A particle in a polyomino of 16 squares

· · A · ·
B C D E F
G H I J K
L M N O P

A to P are unit squares. Bound the lowest eigenvalue λ of the continuum −∇² in the lettered region, with ψ = 0 on its walls. Where is the coarse lower bound's slack?

Bounds are rounded outwards (lower ones down, upper ones up). Gaps come from the printed bounds.

Enlarging the region lowers λ, so the enclosing 5×4 box gives λ ≥ π²(1/25 + 1/16) ≥ 1.011. Rounding it into a disc of the same area 16 also lowers it (Faber–Krahn), so λ ≥ 2.4048²π/16 ≥ 1.135. Along a wall-to-wall chord of length ℓ, the kinetic energy is at least π²/ℓ² per unit probability. Summed over the axis-parallel chords through a point, 1/ℓ² is 1/25 + 1/16 = 41/400 in D, I and N; 1/25 + 1/9 = 34/225 in B, C, E, F, G, H, J, K, L, M, O and P; 1/16 + 1 = 17/16 in A. So λ ≥ 41π²/400 ≥ 1.011.

The inscribed 5×3 rectangle BCDEFGHIJKLMNOP gives λ ≤ 34π²/225 ≤ 1.492. A better trial state mixes the normalized ground states of two rectangles, each extended by zero: u₁ on BCDEFGHIJKLMNOP (5×3, level 1.492) and u₂ on ADIN (1×4, level 10.49). Where they overlap, (∫uᵢuⱼ, ∫∇uᵢ·∇uⱼ) is (0.502, 0.509) for u₁u₂. These are rounded to the safe side, and ψ = 100u₁ + 3u₂ has ∫ψ² ≥ 10310.2 and ∫|∇ψ|² ≤ 15319.81, so λ ≤ 1.486.

Hersch's method gives each shared edge its own number p, and adds p∫ψ² over that edge to the energy on one side and −p∫ψ² on the other, which changes nothing in total. Each square then separates into intervals with these Robin coefficients at their ends (∞ at walls), and λ is at least the lowest square's level. The table gives each interval's two coefficients and its ground state, with rounded constants and coordinates measured within the square, and adds up the exact levels, each rounded down.

square | x ends: ground state | y ends: ground state | level ≥
A | (∞, ∞): sin(πx) | (−2.92, ∞): sinh(2.90(1−y)) | 9.869 − 8.425 = 1.444
B | (∞, −0.89): sin(0.568x) | (−0.6, ∞): sin(1.05(1−y)) | 0.322 + 1.108 = 1.430
C | (0.89, −0.46): sin(0.134x + 0.15) | (−0.48, ∞): sin(1.19(1−y)) | 0.018 + 1.407 = 1.425
D | (0.46, 0.46): cos(0.924x − 0.46) | (−0.48, 2.92): sin(0.750(1−y) + 0.25) | 0.853 + 0.562 = 1.415
E | (−0.46, 0.89): sin(0.134(1−x) + 0.15) | (−0.48, ∞): sin(1.19(1−y)) | 0.018 + 1.407 = 1.425
F | (−0.89, ∞): sin(0.568(1−x)) | (−0.6, ∞): sin(1.05(1−y)) | 0.322 + 1.108 = 1.430
G | (∞, −0.9): sin(0.542x) | (0.64, 0.6): cos(1.06y − 0.54) | 0.294 + 1.121 = 1.415
H | (0.9, −0.21): cos(0.637x − 0.96) | (0.63, 0.48): cos(1.01y − 0.56) | 0.405 + 1.010 = 1.415
I | (0.21, 0.21): cos(0.637x − 0.32) | (0.63, 0.48): cos(1.01y − 0.56) | 0.405 + 1.010 = 1.415
J | (−0.21, 0.9): cos(0.637x + 0.32) | (0.63, 0.48): cos(1.01y − 0.56) | 0.405 + 1.010 = 1.415
K | (−0.9, ∞): sin(0.542(1−x)) | (0.64, 0.6): cos(1.06y − 0.54) | 0.294 + 1.121 = 1.415
L | (∞, −0.86): sin(0.639x) | (∞, −0.64): sin(1.00y) | 0.408 + 1.005 = 1.413
M | (0.86, −0.21): cos(0.620x − 0.95) | (∞, −0.63): sin(1.02y) | 0.383 + 1.031 = 1.414
N | (0.21, 0.21): cos(0.637x − 0.32) | (∞, −0.63): sin(1.02y) | 0.405 + 1.031 = 1.436
O | (−0.21, 0.86): cos(0.620x + 0.33) | (∞, −0.63): sin(1.02y) | 0.383 + 1.031 = 1.414
P | (−0.86, ∞): sin(0.639(1−x)) | (∞, −0.64): sin(1.00y) | 0.408 + 1.005 = 1.413

Hence λ ≥ 1.413, set by L and P. Subdividing tightens this. Each row below uses the optimal p on its grid for the lower bound, and Rayleigh–Ritz with piecewise biquadratic functions for the upper one. Graded parts grow as 1:3:5:… from both ends.

parts per side | numbers p | functions | lower | upper | gap/upper | time
1 | 23 | 47 | 1.418 | 1.450 | 2.2% | 10 ms
2 equal | 110 | 221 | 1.425 | 1.446 | 1.5% | 30 ms
4 equal | 476 | 953 | 1.4337 | 1.4434 | 0.67% | 50 ms
8 equal | 1976 | 3953 | 1.4383 | 1.4427 | 0.30% | 0.2 s
8 graded | 1976 | 3953 | 1.4403 | 1.4423 | 0.14% | 0.2 s
16 graded | 8048 | 16097 | 1.44163 | 1.44221 | 0.040% | 1.0 s

The certificate's 1.413 closes 90% of the gap between Faber–Krahn's 1.135 and the upper bound 1.44221.

With undivided squares, the best p makes all 16 levels equal, and their Lagrange multipliers act as probabilities. On the best trial state the 16 inequalities have a total slack of 1.44221 − 1.418 ≈ 0.024. The shares, uncertified, are:

square | multiplier | trial probability | slack
I | 23.0% | 23.4% | 0.3%
H, J (each) | 15.1% | 15.3% | 0.7%
D | 10.4% | 9.4% | 76.7%
N | 6.9% | 7.2% | <0.1%
C, E (each) | 5.5% | 5.3% | 7.2%
M, O (each) | 4.6% | 4.7% | <0.1%
G, K (each) | 2.7% | 2.8% | <0.1%
B, F, L, P (each) | 0.9% | 0.9% | <0.1%
A | 0.3% | 0.2% | 7.2%